A sum of squares for a compass model on a graph of six sites and six bonds

Each site has a spin ½ with Pauli matrices X, Y, Z, and a string is a product of these. Enclose the lowest eigenvalue E₀ of
  (a) H = Z₁Z₂ + 2Y₂Y₃ + X₂X₄ + 2X₃X₅ + 2Y₄Y₅ + Z₄Z₆
  (b) H = 3X₁X₂ − Z₂Z₃ − Y₂Y₄ − Y₃Y₅ + 3X₄X₅ − Z₄Z₆
  (c) H = Y₁Y₂ + X₂X₃ + Z₂Z₄ + Z₃Z₅ + Y₄Y₅ + X₄X₆

Bounds are rounded outwards (lower ones down, upper ones up). Unless stated otherwise, percentages come from the rounded numbers as printed.

(a) Giving each term its own lowest eigenvalue, E₀ ≥ −9. The aim is to write the energy as a constant plus squares A†A, whose means cannot be negative. H is unchanged by the site permutation (1 6)(2 4)(3 5). Average the ground state over the group that this generates, and write ≃ between operators that then have equal means. Then H ≃ 2Z₁Z₂ + 4Y₂Y₃ + X₂X₄ + 2X₃X₅. In A†A, two strings with real coefficients leave a cross term only if they commute, and a relative factor i reverses that. Take
  A₁ = 5 + 6X₃X₅ + 4iY₂Z₃X₅ + iX₂Z₄Y₅ − 2iX₄Y₅Z₆
    A₁†A₁ = 82 + 60X₃X₅ + 48Y₂Y₃ − 12X₂X₃Z₄Z₅ + 24X₃X₄Z₅Z₆ + 8Z₂Z₃Z₄Z₅ ≃ 82 + 60X₃X₅ + 48Y₂Y₃ − 12Z₂Z₃X₄X₅ + 24Z₁X₂Z₃X₅ + 8Z₂Z₃Z₄Z₅
  A₂ = 4Y₄ + 3Y₅ − iX₂Z₄ − iX₃Z₅ + 2iX₄Z₆
    A₂†A₂ = 31 + 24Y₄Y₅ + 8X₂X₄ + 16Z₄Z₆ + 6X₃X₅ + 2X₂X₃Z₄Z₅ − 4X₃X₄Z₅Z₆ ≃ 31 + 24Y₂Y₃ + 8X₂X₄ + 16Z₁Z₂ + 6X₃X₅ + 2Z₂Z₃X₄X₅ − 4Z₁X₂Z₃X₅
Let W = A₁†A₁ + 6A₂†A₂, and compare it with the energy term by term:
operator | coefficient in W | in 48H
Z₁Z₂ | 6·16 = 96 | 96
Y₂Y₃ | 48 + 6·24 = 192 | 192
X₂X₄ | 6·8 = 48 | 48
X₃X₅ | 60 + 6·6 = 96 | 96
Z₂Z₃X₄X₅ | −12 + 6·2 = 0 | 0
Z₁X₂Z₃X₅ | 24 + 6·(−4) = 0 | 0
Z₂Z₃Z₄Z₅ | 8 | 0
1 | 82 + 6·31 = 268 | 0
So 48H ≃ W − 268 − 8Z₂Z₃Z₄Z₅. As ⟨W⟩ ≥ 0 and no string's mean exceeds 1 in size, E₀ ≥ (−268 − 8)/48 = −23/4 = −5.75.

For an upper bound, take these blocks side by side (unnormalized, with Z = 1 on ↑):
  |↑⟩ on site 1, with ⟨Z₁⟩ = 1
  |↑↑⟩ − |↑↓⟩ + 3|↓↑⟩ + 3|↓↓⟩ on sites 2 and 3, with ⟨X₂⟩ = 0, ⟨Z₂⟩ = −4/5, ⟨X₃⟩ = 4/5, ⟨Y₂Y₃⟩ = −3/5
  |↑↑⟩ + |↑↓⟩ − 3|↓↑⟩ + 3|↓↓⟩ on sites 4 and 5, with ⟨X₄⟩ = 0, ⟨Z₄⟩ = ⟨X₅⟩ = −4/5, ⟨Y₄Y₅⟩ = −3/5
  |↑⟩ on site 6, with ⟨Z₆⟩ = 1
A term's mean is the product of its parts' means in the blocks. This gives ⟨H⟩ = −4/5 + 2·(−3/5) + 2·(4/5)·(−4/5) + 2·(−3/5) − 4/5 = −5.28.

Hence −5.75 ≤ E₀ ≤ −5.28, a gap of 8.9% of the trial energy's depth below the spectrum's mean (at 0). Numerically (uncertified) E₀ ≈ −5.6929, so the upper bound has 88% of the slack. Of the unrounded lower bound's slack in the ground state, in shares rounded to add up, the squares in turn hold 68%, 32%, and the leftover terms 0%.

(b) Term by term, E₀ ≥ −10. Take
  A₁ = X₁X₂ + 3Y₂Y₄ − 3iX₁Z₂Y₄ − iX₂Z₃Y₄
    A₁†A₁ = 20 − 6Y₂Y₄ + 18X₁X₂ − 6Z₂Z₃
  A₂ = 3 + 4X₄X₅ − iY₃X₄Z₅ + iY₄X₅Z₆
    A₂†A₂ = 27 + 24X₄X₅ − 8Y₃Y₅ − 8Z₄Z₆ + 2Y₃Z₄Y₅Z₆
Let W = 4A₁†A₁ + 3A₂†A₂:
operator | in W | in 24H
X₁X₂ | 4·18 = 72 | 72
Z₂Z₃ | 4·(−6) = −24 | −24
Y₂Y₄ | 4·(−6) = −24 | −24
Y₃Y₅ | 3·(−8) = −24 | −24
X₄X₅ | 3·24 = 72 | 72
Z₄Z₆ | 3·(−8) = −24 | −24
Y₃Z₄Y₅Z₆ | 3·2 = 6 | 0
1 | 4·20 + 3·27 = 161 | 0
So 24H = W − 161 − 6Y₃Z₄Y₅Z₆. Thus E₀ ≥ (−161 − 6)/24 = −167/24 ≥ −6.9584.

For an upper bound, take these blocks side by side:
  4|↑↑↑⟩ + 3i|↑↑↓⟩ − 3|↓↓↑⟩ − 4i|↓↓↓⟩ on sites 1, 2 and 3, with ⟨Y₂⟩ = 0, ⟨Y₃⟩ = 24/25, ⟨X₁X₂⟩ = −24/25, ⟨Z₂Z₃⟩ = 7/25
  2|↑↑↑⟩ + 2i|↑↓↑⟩ − i|↓↑↑⟩ − |↓↓↑⟩ on sites 4, 5 and 6, with ⟨Y₄⟩ = 0, ⟨Y₅⟩ = ⟨Z₄Z₆⟩ = 3/5, ⟨X₄X₅⟩ = −4/5
This gives ⟨H⟩ = 3·(−24/25) − 7/25 − (24/25)·(3/5) + 3·(−4/5) − 3/5 = −6.736.

Hence −6.9584 ≤ E₀ ≤ −6.736, a gap of 3.3% of the trial energy's depth below the spectrum's mean (at 0). Numerically E₀ ≈ −6.8670, so the upper bound has 59% of the slack. The squares hold 39%, 42%, and the leftover terms 19%.

(c) Term by term, E₀ ≥ −6. Take
  A₁ = 4 + 5X₄X₆ − 2iZ₂Y₄X₆ + 2iZ₄Y₅X₆
    A₁†A₁ = 49 + 40X₄X₆ + 20Z₂Z₄ + 20Y₄Y₅
  A₂ = 2 + 2Z₃Z₅ + Y₄Y₅ + iX₂Y₃Z₅
    A₂†A₂ = 10 + 8Z₃Z₅ + 4Y₄Y₅ + 4X₂X₃ − 2X₂Y₃Y₄X₅
  A₃ = 2 + 5X₂X₃ + 4iY₁Z₂X₃ − 2iY₂X₃Z₄ + iZ₃Y₄X₅
    A₃†A₃ = 50 + 20X₂X₃ + 40Y₁Y₂ + 20Z₂Z₄ + 10X₂Y₃Y₄X₅ + 4Y₂Y₃X₄X₅
Let W = A₁†A₁ + 5A₂†A₂ + A₃†A₃:
operator | in W | in 40H
Y₁Y₂ | 40 | 40
X₂X₃ | 5·4 + 20 = 40 | 40
Z₂Z₄ | 20 + 20 = 40 | 40
Z₃Z₅ | 5·8 = 40 | 40
Y₄Y₅ | 20 + 5·4 = 40 | 40
X₄X₆ | 40 | 40
X₂Y₃Y₄X₅ | 5·(−2) + 10 = 0 | 0
Y₂Y₃X₄X₅ | 4 | 0
1 | 49 + 5·10 + 50 = 149 | 0
So 40H = W − 149 − 4Y₂Y₃X₄X₅. Thus E₀ ≥ (−149 − 4)/40 = −3.825.

For an upper bound, start from the uniform mixture with Y₁Y₂ = Z₃Z₅ = X₄X₆ = −1. With c = cos θ and s = sin θ, U = exp(iθG/2) has U†PU = cP + i·sPG if P anticommutes with G. Apply U in turn for
  G = Y₁X₂Z₄, c₁ = 15/17, s₁ = −8/17
  G = Z₃Y₄X₅, c₂ = 12/13, s₂ = 5/13
  G = Y₁Z₂X₃, c₃ = 12/13, s₃ = 5/13
Only products of the fixed strings have nonzero means in the starting state, so ⟨Y₁Y₂⟩ = −c₁c₃ = −180/221, ⟨X₂X₃⟩ = −c₁s₃ = −75/221, ⟨Z₂Z₄⟩ = s₁c₂ = −96/221, ⟨Z₃Z₅⟩ = −c₂c₃ = −144/169, ⟨Y₄Y₅⟩ = −s₂ = −5/13, ⟨X₄X₆⟩ = −c₁c₂ = −180/221. This gives ⟨H⟩ = −180/221 − 75/221 − 96/221 − 144/169 − 5/13 − 180/221 ≤ −3.6394.

Hence −3.825 ≤ E₀ ≤ −3.6394, a gap of 5.1% of the trial energy's depth below the spectrum's mean (at 0). Numerically E₀ ≈ −3.7588, so the upper bound has 64% of the slack. The squares hold 11%, 50%, 39%, and the leftover terms 0%.